A parabolic quantum dot with Rashba coupling and an exchange field

An electron in the continuum plane has H = ½π² + ½r² + 1.5(σ_xπ_y − σ_yπ_x) + σ_z, with π = p, Pauli matrices σ and ħ = m = e = 1. Enclose E, the second level with J = L_z + σ_z/2 = −5/2.

Bounds, including intermediate ones, are rounded outwards (lower ones down, upper ones up). Relative gaps and percentages come from the printed numbers.

With n₊ and n₋ circular quanta, L_z = n₊ − n₋ and the energy is 1 + n₊ + n₋ + σ_z. The coupling raises n₊ while turning ↑ to ↓, with the squared element 2.25(n₊ + 1), and raises n₋ while turning ↓ to ↑, with 2.25(n₋ + 1). The sector is a chain with energies aᵢ and bonds bᵢ from i to i + 1:
i | n₊, n₋, spin | aᵢ | bᵢ²
0 | 0, 2, ↓ | 2 | 6.75
1 | 0, 3, ↑ | 5 | 2.25
2 | 1, 3, ↓ | 4 | 9
3 | 1, 4, ↑ | 7 | 4.5
4 | 2, 4, ↓ | 6 | 11.25
5 | 2, 5, ↑ | 9 | 6.75
6 | 3, 5, ↓ | 8 | 13.5
7 | 3, 6, ↑ | 11 | 9
8 | 4, 6, ↓ | 10 | 15.75
9 | 4, 7, ↑ | 13 | 11.25
10 | 5, 7, ↓ | 12 | 18
11 | 5, 8, ↑ | 15 | 13.5
12 | 6, 8, ↓ | 14 | 20.25
13 | 6, 9, ↑ | 17 | 15.75

Cutting the chain gives upper bounds. For lower bounds, Cauchy–Schwarz trades each bond b of the tail for shifts −w and −b²/w of its two sites. If the tail then stays above ε, there are at most as many levels below ε as negative pivots dᵢ = aᵢ − ε − bᵢ²/dᵢ₊₁.

Keep 6 sites, with w alternating between 1.5 and 1.8 from b₅ on. Site 6 becomes 8 − 1.8 − 6.75/1.5 ≥ 1.700, and site 7 becomes 11 − 1.5 − 13.5/1.8 ≥ 2.000. Every two sites these rise by 0.50 and 0.75. At ε = 1.621:
  d₅ = 7.379 − 1.5 ≈ 5.879
  d₄ = 4.379 − 11.25/5.879 ≈ 2.465409
  d₃ = 5.379 − 4.5/2.465409 ≈ 3.553745
  d₂ = 2.379 − 9/3.553745 ≈ −0.15354
  d₁ = 3.379 + 2.25/0.15354 ≈ 18.033
  d₀ = 0.379 − 6.75/18.033 ≈ 0.0047
With one negative pivot, E ≥ 1.621. The plain cut at ε = 1.687 has
  d₅ = 7.313
  d₄ = 4.313 − 11.25/7.313 ≈ 2.77464
  d₃ = 5.313 − 4.5/2.77464 ≈ 3.69117
  d₂ = 2.313 − 9/3.69117 ≈ −0.12525
  d₁ = 3.313 + 2.25/0.12525 ≈ 21.277
  d₀ = 0.313 − 6.75/21.277 ≈ −0.0042
With two negative pivots, E ≤ 1.687.

Keep 12 sites, with w alternating between 1.3 and 1.5 from b₁₁ on. Site 12 becomes 14 − 1.5 − 13.5/1.3 ≥ 2.1153846, and site 13 becomes 17 − 1.3 − 20.25/1.5 ≥ 2.2000000. Every two sites these rise by 0.27 and 0.50. At ε = 1.6254723:
  d₁₁ = 13.3745277 − 1.3 ≈ 12.0745277
  d₁₀ = 10.3745277 − 18/12.0745277 ≈ 8.88378616
  d₉ = 11.3745277 − 11.25/8.88378616 ≈ 10.108175742
  d₈ = 8.3745277 − 15.75/10.108175742 ≈ 6.8163830454
  d₇ = 9.3745277 − 9/6.8163830454 ≈ 8.0541793657
  d₆ = 6.3745277 − 13.5/8.0541793657 ≈ 4.6983792823
  d₅ = 7.3745277 − 6.75/4.6983792823 ≈ 5.9378620767
  d₄ = 4.3745277 − 11.25/5.9378620767 ≈ 2.479906394
  d₃ = 5.3745277 − 4.5/2.479906394 ≈ 3.559943081
  d₂ = 2.3745277 − 9/3.559943081 ≈ −0.1536026086
  d₁ = 3.3745277 + 2.25/0.1536026086 ≈ 18.0227164
  d₀ = 0.3745277 − 6.75/18.0227164 ≈ 0.00000036
With one negative pivot, E ≥ 1.6254723. The plain cut at ε = 1.6254746 has
  d₁₁ = 13.3745254
  d₁₀ = 10.3745254 − 18/13.3745254 ≈ 9.02868325
  d₉ = 11.3745254 − 11.25/9.02868325 ≈ 10.12849653
  d₈ = 8.3745254 − 15.75/10.12849653 ≈ 6.81950685
  d₇ = 9.3745254 − 9/6.81950685 ≈ 8.054781876
  d₆ = 6.3745254 − 13.5/8.054781876 ≈ 4.6985023608
  d₅ = 7.3745254 − 6.75/4.6985023608 ≈ 5.9378974106
  d₄ = 4.3745254 − 11.25/5.9378974106 ≈ 2.4799153685
  d₃ = 5.3745254 − 4.5/2.4799153685 ≈ 3.559947347
  d₂ = 2.3745254 − 9/3.559947347 ≈ −0.153601879
  d₁ = 3.3745254 + 2.25/0.153601879 ≈ 18.0227837
  d₀ = 0.3745254 − 6.75/18.0227837 ≈ −0.00000054
With two negative pivots, E ≤ 1.6254746.

In exact arithmetic, with gaps relative to the oscillator energy 1:
sites | first w | lower | upper | relative gap | seconds
2 | 2.1 | 0.7 | 6.6 | 5.9 | 0.03
3 | 2.7 | 1.2 | 3.6 | 2.4 | 0.04
4 | 2 | 1.56 | 2.12 | 0.56 | 0.04
5 | 2 | 1.60 | 1.85 | 0.25 | 0.04
6 | 1.5 | 1.621 | 1.687 | 0.066 | 0.04
8 | 1.4 | 1.6251 | 1.6293 | 0.0042 | 0.04
10 | 1.3 | 1.62546 | 1.62559 | 1.3e-4 | 0.04
12 | 1.3 | 1.6254723 | 1.6254746 | 2.3e-6 | 0.04
15 | 1.4 | 1.6254724846 | 1.6254724871 | 2.5e-9 | 0.04

The eigenstate's weights on sites 0 to 11 are about 0.1697, 0.0035, 0.3362, 0.2388, 0.1747, 0.0557, 0.0170, 0.0035, 6.9e-4, 1.1e-4, 1.5e-5 and 1.8e-6 (uncertified). They give ⟨σ_z⟩ ≈ −0.397. Second-order perturbation theory from site 2 gives 4 − 2.25/1 − 9/3 ≈ −1.250, which is below the best lower bound by 288% of 1.

The lowest level at six values of J:
J | without the coupling | lower | upper
3/2 | 2 | −0.15004 | −0.15003
1/2 | 1 | −0.61586 | −0.61585
−1/2 | 0 | −0.84772 | −0.84771
−3/2 | 1 | −0.36762 | −0.36761
−5/2 | 2 | 0.21214 | 0.21215
−7/2 | 3 | 0.84832 | 0.84833
Of these, J = −1/2 is the lowest.